Bottom of the lowest band, from local energies, in a tetragonal lattice with space group P4nc

A particle in the infinite continuum has H = −∇² + V, where

V = 2 C₁ − 2 C₂ + C₃
C₁ = cos x cos z + cos y cos z
C₂ = sin 2z
C₃ = sin 2x sin y − sin x sin 2y

The coordinates are the phases bᵢ·r of the cell's reciprocal basis, so ∇² = ∂x² + ∂y² + 0.75∂z², with energies in units of ħ²b₁²/2m. Reciprocal vectors G = (h, j, l) have integer entries, and |G|² = h² + j² + 0.75l². Bound the least energy E₀, which is measured from V's mean.

Bounds are rounded outwards (lower ones down, upper ones up). Percentages come from the printed numbers.

Term by term V ≥ −(2×2 + 2×1 + 1×2) = −8, and subdividing the cell proves V ≥ v = −5.2. To improve on E₀ ≥ −5.2, write H = (∇ + ∇S)†·(∇ + ∇S) + ε, with S real and periodic. Here ε = V + ∇²S − |∇S|² is the local energy of exp(−S). The first term is nonnegative and annihilates exp(−S), so min ε ≤ E₀ ≤ max ε (Barta).

Build S from C₁, C₂ and C₃. Each symmetrized wave C below has −∇²C = tC, so its coefficient in ∇Cᵢ·∇Cⱼ is that in CᵢCⱼ times (tᵢ + tⱼ − t)/2.

wave | t | size at most
C₁ | 1.75 | 2
C₂ | 3 | 1
C₃ | 5 | 2
C₄ = cos x sin z + cos y sin z | 1.75 | 2
C₅ = cos x cos y | 2 | 1
C₆ = cos 2z | 3 | 1
C₇ = cos 2x + cos 2y | 4 | 2
C₈ = cos x cos y cos 2z | 5 | 1
C₉ = cos 2x cos 2z + cos 2y cos 2z | 7 | 2
C₁₀ = cos x sin 3z + cos y sin 3z | 7.75 | 2
C₁₁ = sin 2x sin y sin 2z − sin x sin 2y sin 2z | 8 | 2
C₁₂ = cos 3x cos y + cos x cos 3y | 10 | 2
C₁₃ = sin 3x sin y cos z − sin x sin 3y cos z | 10.75 | 2
C₁₄ = cos 4z | 12 | 1
C₁₅ = cos 4x + cos 4y | 16 | 2
C₁₆ = cos 3x cos 3y | 18 | 1
C₁₇ = cos 4x cos 2y + cos 2x cos 4y | 20 | 2

C₁² = 1/2 + C₅ + (1/2) C₆ + (1/4) C₇ + C₈ + (1/4) C₉, so |∇C₁|² = 7/8 + (3/4) C₅ + (1/8) C₆ − (1/16) C₇ − (3/4) C₈ − (7/16) C₉
C₁C₂ = (1/2) C₄ + (1/2) C₁₀, so ∇C₁·∇C₂ = (3/4) C₄ − (3/4) C₁₀
C₁C₃ = (1/2) C₁₃, so ∇C₁·∇C₃ = −C₁₃
C₂² = 1/2 − (1/2) C₁₄, so |∇C₂|² = 3/2 + (3/2) C₁₄
C₂C₃ = C₁₁, so ∇C₂·∇C₃ = 0
C₃² = 1/2 − (1/2) C₅ − (1/4) C₇ + (1/2) C₁₂ − (1/4) C₁₅ − (1/2) C₁₆ + (1/4) C₁₇, so |∇C₃|² = 5/2 − 2 C₅ − (3/4) C₇ + (3/4) C₁₅ + 2 C₁₆ − (5/4) C₁₇

For S = s₁C₁ + s₂C₂ + s₃C₃, ε has mean −0.875 s₁² − 1.5 s₂² − 2.5 s₃², and its terms include C₁ times 2 − 1.75 s₁, C₂ times −2 − 3 s₂ and C₃ times 1 − 5 s₃.

The coefficients 8/7, −2/3 and 0.2 would make ∇²S cancel V. Tuned for a term-by-term estimate, S = 0.33 C₁ − 0.17 C₂ + 0.2 C₃ gives
ε = −0.2386375 + 1.4225 C₁ − 1.49 C₂ + 0.08415 C₄ − 0.001675 C₅ − 0.0136125 C₆ + 0.03680625 C₇ + 0.081675 C₈ + 0.04764375 C₉ − 0.08415 C₁₀ + 0.132 C₁₃ − 0.04335 C₁₄ − 0.03 C₁₅ − 0.08 C₁₆ + 0.05 C₁₇.
The waves add up to at most 5.485 in size, so E₀ ≥ −5.73, which is no better than v.

Tuned for the true minimum, S = 0.44 C₁ − 0.39 C₂ + 0.1 C₃ gives
ε = −0.42255 + 1.23 C₁ − 0.83 C₂ + 0.5 C₃ + 0.2574 C₄ − 0.1252 C₅ − 0.0242 C₆ + 0.0196 C₇ + 0.1452 C₈ + 0.0847 C₉ − 0.2574 C₁₀ + 0.088 C₁₃ − 0.22815 C₁₄ − 0.0075 C₁₅ − 0.02 C₁₆ + 0.0125 C₁₇.
At (0, 0, π), ε ≈ −2.92, and subdivision proves −2.97 ≤ ε ≤ 2.9 everywhere.

Since min ε is concave in S, it can be maximized numerically, and then proved by subdivision. The listed waves join S in order of their terms' sizes in the last ε above. The shortfall is measured from the upper end of −1.828 ≤ E₀ ≤ −1.827, which Ritz's method and a Schur complement give in 472 fully symmetric functions (the ground state is positive, so it has that symmetry).

waves in S | rounded coefficients of C₁, C₂, C₃ | E₀ ≥ | relative shortfall | time
C₁, C₂ and C₃ | 0.44, −0.39, 0.11 | −2.96 | 62% | 55 ms
+ C₄, C₁₀ | 0.69, −0.33, 0.12 | −2.33 | 28% | 0.2 s
+ C₉, C₁₃, C₁₄ | 0.73, −0.36, 0.14 | −2.24 | 23% | 1.8 s
+ C₅, C₆, C₇, C₈, C₁₇ | 0.65, −0.45, 0.14 | −2.10 | 15% | 0.6 s
+ C₁₁, C₁₂, C₁₅, C₁₆ | 0.61, −0.48, 0.16 | −2.07 | 13% | 0.6 s
+ 17 more from the previous row's ε | 0.75, −0.50, 0.15 | −1.93 | 5.6% | 1.2 s

Add one wave to C₁, C₂ and C₃ and optimize again, for six of the 14 others. C₄ with a rounded coefficient of 0.21 gives E₀ ≥ −2.37 (removing 52% of the shortfall), C₈ with 0.20 gives −2.60 (32%), C₉ with 0.051 gives −2.74 (19%), C₁₀ with −0.030 gives −2.80 (14%) and C₁₄ with −0.019 gives −2.90 (5.3%). C₁₃ removes little or nothing.

Second-order perturbation theory gives −2²×(1/2)/1.75 − 2²×(1/2)/3 − 1²×(1/2)/5 ≈ −1.910, which is provably too low, by about 4.5% of |E₀|.